A lower bound worked in full for triplet p-benzyne (C₆H₄), (4e, 4o)

The model geometry, chosen for the triplet, is planar D2h, with these bond lengths in Å: C1–C2, C1–C6, C3–C4, C4–C5 1.38; C2–C3, C5–C6 1.41; C2–H1, C3–H2, C5–H3, C6–H4 1.09. Angles: C6–C1–C2 127°, H1–C2–C1 122°. H is the Coulomb Hamiltonian of 4 electrons in the 4 natural orbitals of a ³B₁u CASSCF/cc-pVDZ solution, with 18 inner orbitals (5 ag, 1 b₁g, 3 b₃g, 4 b₁u, 4 b₂u, 1 b₃u) kept full.

Orbitals (D2h labels; main atomic weights):
1 (b₂g): π(C–C); C1/C4 2p 67%, C2/C3/C5/C6 2p 32%
2 (b₁u): nonbonding; C1/C4 2p 81%, C1/C4 2s 13%
3 (ag): nonbonding; C1/C4 2p 72%, C1/C4 2s 17%
4 (b₃u): π*(C–C); C1/C4 2p 67%, C2/C3/C5/C6 2p 30%

With E_pq = Σ_σ a†_pσ a_qσ, and leaving out the constant energy of the nuclei and inner orbitals, H = Σ h_pq E_pq + ½ Σ (pq|rs)(E_pq E_rs − δ_qr E_ps). The integrals below, rounded to whole millihartrees (mEh), define this finite model, whose lower bounds say nothing about the continuum. Those not related to them by permutation symmetry are zero.
h₁₁ = −1279, h₂₂ = −1248, h₃₃ = −1193, h₄₄ = −1019
(11|11) = 327, (22|22) = 396, (33|33) = 368, (44|44) = 347, (11|22) = 316, (11|33) = 307, (11|44) = 330, (22|33) = 380, (22|44) = 332, (33|44) = 324
(12|12) = 13, (13|13) = 12, (14|14) = 85, (23|23) = 212, (24|24) = 19, (34|34) = 19
(12|34) = 15, (13|24) = 15, (14|23) = 107

Enclose its lowest triplet energy E by a trial state and a certificate short enough to check.

Energy bounds are rounded outwards (lower ones down, upper ones up), and floors on eigenvalues and the certificate's constant are rounded down. Gaps come from the printed energies.

The determinant Φ with occupations |2110⟩ and parallel open spins has E₀ = 2h₁₁ + h₂₂ + h₃₃ + (11|11) + 2(11|22) + 2(11|33) + (22|33) − (12|12) − (13|13) − (23|23) = −3283. These orthogonal functions have its spin:
E₄₁²Φ/2, with coupling to Φ (14|14) = 85, lies −2h₁₁ + 2h₄₄ − (11|11) + (44|44) − 2(11|22) − 2(11|33) + 2(22|44) + 2(33|44) + (12|12) + (13|13) − (24|24) − (34|34) = 593 above it
E₂₁E₄₃Φ, with coupling to Φ (12|34) = 15, lies −h₁₁ + h₂₂ − h₃₃ + h₄₄ − (11|11) + (22|22) − 2(11|33) + (11|44) − (22|33) + 2(22|44) + (13|13) − (14|14) + (23|23) − (24|24) = 394 above it
E₃₁E₄₂Φ, with coupling to Φ (13|24) = 15
On Φ and these, H − E₀ has the lower triangle [0; 85, 593; 15, −15, 394; 15, −15, −212, 443]. The coefficients 1, −0.14, −0.08, −0.07 give E ≤ −3283 − 14.9893/1.0309 ≤ −3297.54. Full CI, which is numerically exact, gives E ≤ −3297.557, so the correlation energy E₀ − E is 14.557 mEh.

On 4 electrons, H is a sum over pairs of K = (h + h′)/3 + v, where h and h′ act on the pair's two electrons and v is their repulsion. A triplet has on average 2 singlet and 4 triplet pairs. Each costs at least K's lowest eigenvalue for its spin (the D condition). The normalized pair 11 has 2×(−1279)/3 + 327 = −525.7, and 12 has (−1279 − 1248)/3 + 316 ± 13. Here are K's blocks, as rounded lower triangles, each with a floor on its eigenvalues that was proved by exact elimination.
Singlet 11, 22, 33, 44: [−525.7; 13.0, −436.0; 12.0, 212.0, −427.3; 85.0, 19.0, 19.0, −332.3] ≥ −643.8
Singlet 12, 34: [−513.3; 122.0, −394.3] ≥ −589.6
Singlet 13, 24: [−505.0; 122.0, −404.7] ≥ −586.8
Singlet 14, 23: [−351.0; 30.0, −221.7] ≥ −357.7
Triplet 12, 34: [−539.3; −92.0, −432.3] ≥ −592.3
Triplet 13, 24: [−529.0; −92.0, −442.7] ≥ −587.5
Triplet 14: −521.0
Triplet 23: at least −645.7
So E ≥ −2×643.8 − 4×645.7 = −3870.4, a gap of 3935% of the correlation energy.

Holes give the Q condition. The full shell has the Fock elements F₁₁ = −1279 + 327 + 2×316 − 13 + 2×307 − 12 + 2×330 − 85 = 844, F₂₂ = −1248 + 396 + 2×316 − 13 + 2×380 − 212 + 2×332 − 19 = 960, F₃₃ = −1193 + 368 + 2×307 − 12 + 2×380 − 212 + 2×324 − 19 = 954 and F₄₄ = −1019 + 347 + 2×330 − 85 + 2×332 − 19 + 2×324 − 19 = 1177, and the energy tr(h + F) = −804. Its 4 holes have −F for h and the same repulsion, and form 2 singlet and 4 triplet pairs.
Singlet 11, 22, 33, 44: [−235.7; 13.0, −244.0; 12.0, 212.0, −268.0; 85.0, 19.0, 19.0, −437.7] ≥ −470.0
Singlet 12, 34: [−272.3; 122.0, −367.3] ≥ −450.8
Singlet 13, 24: [−280.3; 122.0, −361.3] ≥ −449.4
Singlet 14, 23: [−258.7; 30.0, −46.0] ≥ −262.9
Triplet 12, 34: [−298.3; −92.0, −405.3] ≥ −458.3
Triplet 13, 24: [−304.3; −92.0, −399.3] ≥ −455.4
Triplet 14: at least −428.7
Triplet 23: −470.0
So E ≥ −804 − 2×470.0 − 4×470.0 = −3624.0, a gap of 2243%.

Subtracting squares first does better. Let γ_pq = ⟨E_pq⟩ and Γ_pq,rs = Σ_στ ⟨a†_pσ a†_qτ a_sτ a_rσ⟩ = Γ_qp,sr = Γ_rs,pq in a real state, so that ⟨H⟩ = Σ h_pq γ_pq + ½ Σ (pr|qs) Γ_pq,rs. ‖B‖² is ⟨B†B⟩ summed over any spin components, P†_pq = a†_p↑a†_q↓ + a†_q↑a†_p↓ (one term if p = q), and σ_pq = a†_p σ a_q with Pauli's matrices.
s₁ = ‖E₂₃ + 0.94E₃₂ + 0.92E₁₄ + 0.16E₄₁‖² = 0.0256γ₁₁ + 0.8836γ₂₂ + γ₃₃ + 0.8464γ₄₄ + 0.872Γ₁₄,₄₁ + 1.8836Γ₂₃,₃₂ + 0.2944Γ₁₁,₄₄ + 2.0496Γ₁₂,₄₃ + 2.1408Γ₁₃,₄₂ + 1.88Γ₂₂,₃₃
s₂ = ‖E₄₄ − 0.93E₂₂ + 0.81E₁₁ − 0.7E₃₃‖² = 0.6561γ₁₁ + 0.8649γ₂₂ + 0.49γ₃₃ + γ₄₄ + 0.6561Γ₁₁,₁₁ − 1.5066Γ₁₂,₁₂ − 1.134Γ₁₃,₁₃ + 1.62Γ₁₄,₁₄ + 0.8649Γ₂₂,₂₂ + 1.302Γ₂₃,₂₃ − 1.86Γ₂₄,₂₄ + 0.49Γ₃₃,₃₃ − 1.4Γ₃₄,₃₄ + Γ₄₄,₄₄
s₃ = ‖E₁₂ + 0.14E₄₃‖² = γ₂₂ + 0.0196γ₃₃ + Γ₁₂,₂₁ + 0.0196Γ₃₄,₄₃ + 0.28Γ₁₃,₂₄
s₄ = ‖E₁₃ + 0.12E₄₂‖² = 0.0144γ₂₂ + γ₃₃ + Γ₁₃,₃₁ + 0.0144Γ₂₄,₄₂ + 0.24Γ₁₂,₃₄
s₅ = ‖σ₁₄ − 0.16σ₄₁ − 0.11σ₂₃ − 0.1σ₃₂‖² = 0.0768γ₁₁ + 0.03γ₂₂ + 0.0363γ₃₃ + 3γ₄₄ − 2.0512Γ₁₄,₁₄ − 1.0256Γ₁₄,₄₁ − 0.0442Γ₂₃,₂₃ − 0.0221Γ₂₃,₃₂ + 0.96Γ₁₁,₄₄ + 0.3296Γ₁₂,₃₄ + 0.1648Γ₁₂,₄₃ + 0.376Γ₁₃,₂₄ + 0.188Γ₁₃,₄₂ − 0.066Γ₂₂,₃₃
s₆ = ‖P†₂₂ + 0.81P†₃₃ + 0.53P†₁₁ + 0.09P†₄₄‖² = 1.9451 − 0.2809γ₁₁ − γ₂₂ − 0.6561γ₃₃ − 0.0081γ₄₄ + 0.14045Γ₁₁,₁₁ + 0.5Γ₂₂,₂₂ + 0.32805Γ₃₃,₃₃ + 0.00405Γ₄₄,₄₄ + 0.53Γ₁₁,₂₂ + 0.4293Γ₁₁,₃₃ + 0.0477Γ₁₁,₄₄ + 0.81Γ₂₂,₃₃ + 0.09Γ₂₂,₄₄ + 0.0729Γ₃₃,₄₄
s₇ = ‖E₁₄ − 0.99E₂₃ + 0.15E₄₁ + 0.05E₃₂‖² = 0.0225γ₁₁ + 0.0025γ₂₂ + 0.9801γ₃₃ + γ₄₄ + 1.0225Γ₁₄,₄₁ + 0.9826Γ₂₃,₃₂ + 0.3Γ₁₁,₄₄ − 0.197Γ₁₂,₄₃ − 1.965Γ₁₃,₄₂ − 0.099Γ₂₂,₃₃
s₈ = ‖P†₁₁ − 0.8P†₂₂ + 0.32P†₃₃ + 0.15P†₄₄‖² = 1.7649 − γ₁₁ − 0.64γ₂₂ − 0.1024γ₃₃ − 0.0225γ₄₄ + 0.5Γ₁₁,₁₁ + 0.32Γ₂₂,₂₂ + 0.0512Γ₃₃,₃₃ + 0.01125Γ₄₄,₄₄ − 0.8Γ₁₁,₂₂ + 0.32Γ₁₁,₃₃ + 0.15Γ₁₁,₄₄ − 0.256Γ₂₂,₃₃ − 0.12Γ₂₂,₄₄ + 0.048Γ₃₃,₄₄

In ⟨H⟩ − 96.4s₁ − 10s₂ − 17.4s₃ − 17.2s₄ − 51.6s₅ − 21s₆ − 4s₇ − s₈, these coefficients change:
constant: −1.9451×21 − 1.7649×1 ≥ −42.62
γ₁₁: −1279 − 0.0256×96.4 − 0.6561×10 − 0.0768×51.6 + 0.2809×21 − 0.0225×4 + 1 ≈ −1285.18
γ₂₂: −1248 − 0.8836×96.4 − 0.8649×10 − 17.4 − 0.0144×17.2 − 0.03×51.6 + 21 − 0.0025×4 + 0.64×1 ≈ −1339.39
γ₃₃: −1193 − 96.4 − 0.49×10 − 0.0196×17.4 − 17.2 − 0.0363×51.6 + 0.6561×21 − 0.9801×4 + 0.1024×1 ≈ −1303.75
γ₄₄: −1019 − 0.8464×96.4 − 10 − 3×51.6 + 0.0081×21 − 4 + 0.0225×1 ≈ −1269.2
Γ₁₁,₁₁: 163.5 − 0.6561×10 − 0.14045×21 − 0.5×1 ≈ 153.49
Γ₁₂,₁₂: 316 + 1.5066×10 ≈ 331.07
Γ₁₂,₂₁: 13 − 17.4 = −4.4
Γ₁₃,₁₃: 307 + 1.134×10 = 318.34
Γ₁₃,₃₁: 12 − 17.2 = −5.2
Γ₁₄,₁₄: 330 − 1.62×10 + 2.0512×51.6 ≈ 419.64
Γ₁₄,₄₁: 85 − 0.872×96.4 + 1.0256×51.6 − 1.0225×4 ≈ 49.77
Γ₂₂,₂₂: 198 − 0.8649×10 − 0.5×21 − 0.32×1 ≈ 178.53
Γ₂₃,₂₃: 380 − 1.302×10 + 0.0442×51.6 ≈ 369.26
Γ₂₃,₃₂: 212 − 1.8836×96.4 + 0.0221×51.6 − 0.9826×4 ≈ 27.63
Γ₂₄,₂₄: 332 + 1.86×10 = 350.6
Γ₂₄,₄₂: 19 − 0.0144×17.2 ≈ 18.75
Γ₃₃,₃₃: 184 − 0.49×10 − 0.32805×21 − 0.0512×1 ≈ 172.16
Γ₃₄,₃₄: 324 + 1.4×10 = 338
Γ₃₄,₄₃: 19 − 0.0196×17.4 ≈ 18.66
Γ₄₄,₄₄: 173.5 − 10 − 0.00405×21 − 0.01125×1 ≈ 163.4
Γ₁₁,₂₂: 13 − 0.53×21 + 0.8×1 = 2.67
Γ₁₁,₃₃: 12 − 0.4293×21 − 0.32×1 ≈ 2.66
Γ₁₁,₄₄: 85 − 0.2944×96.4 − 0.96×51.6 − 0.0477×21 − 0.3×4 − 0.15×1 ≈ 4.73
Γ₁₂,₃₄: 30 − 0.24×17.2 − 0.3296×51.6 ≈ 8.86
Γ₁₂,₄₃: 214 − 2.0496×96.4 − 0.1648×51.6 + 0.197×4 ≈ 8.7
Γ₁₃,₂₄: 30 − 0.28×17.4 − 0.376×51.6 ≈ 5.73
Γ₁₃,₄₂: 214 − 2.1408×96.4 − 0.188×51.6 + 1.965×4 ≈ 5.79
Γ₂₂,₃₃: 212 − 1.88×96.4 + 0.066×51.6 − 0.81×21 + 0.099×4 + 0.256×1 ≈ 17.82
Γ₂₂,₄₄: 19 − 0.09×21 + 0.12×1 = 17.23
Γ₃₃,₄₄: 19 − 0.0729×21 − 0.048×1 ≈ 17.42
Sharing each, unrounded, among its equal moments gives new integrals, and a new K.
Singlet 11, 22, 33, 44: [−549.81; 2.67, −535.87; 2.66, 17.82, −524.85; 4.73, 17.23, 17.42, −519.33] ≥ −550.53
Singlet 12, 34: [−548.19; 8.78, −500.99] ≥ −549.78
Singlet 13, 24: [−549.84; 5.76, −500.18] ≥ −550.50
Singlet 14, 23: [−382.05; 30.00, −484.16] ≥ −492.33
Triplet 12, 34: [−539.39; 0.08, −538.31] ≥ −539.40
Triplet 13, 24: [−539.44; −0.03, −537.68] ≥ −539.45
Triplet 14: at least −481.59
Triplet 23: at least −539.42
So E ≥ −42.62 − 2×550.53 − 4×539.45 = −3301.48, a gap of 27%, and with the short trial state −3301.48 ≤ E ≤ −3297.54.

What each square buys, with the weights optimized afresh each time:
square | E ≥ with those up to it | E ≥ with all but it
s₁ | −3363.1 | −3692
s₂ | −3356.3 | −3316.6
s₃ | −3332.7 | −3338.3
s₄ | −3322.1 | −3325.2
s₅ | −3313.6 | −3313.2
s₆ | −3304.9 | −3309.9
s₇ | −3301.2 | −3304.3
s₈ | −3300.9 | −3301.2

A semidefinite program over all squares of aa, a†a† and a†a (DQG) certifies −3300.53 (a gap of 20%, in 0.03 s). Adding T1 and T2′, the sums of two squares of cubic operators whose three-electron terms cancel, gives −3297.566 (a gap of 0.062%, in 0.06 s).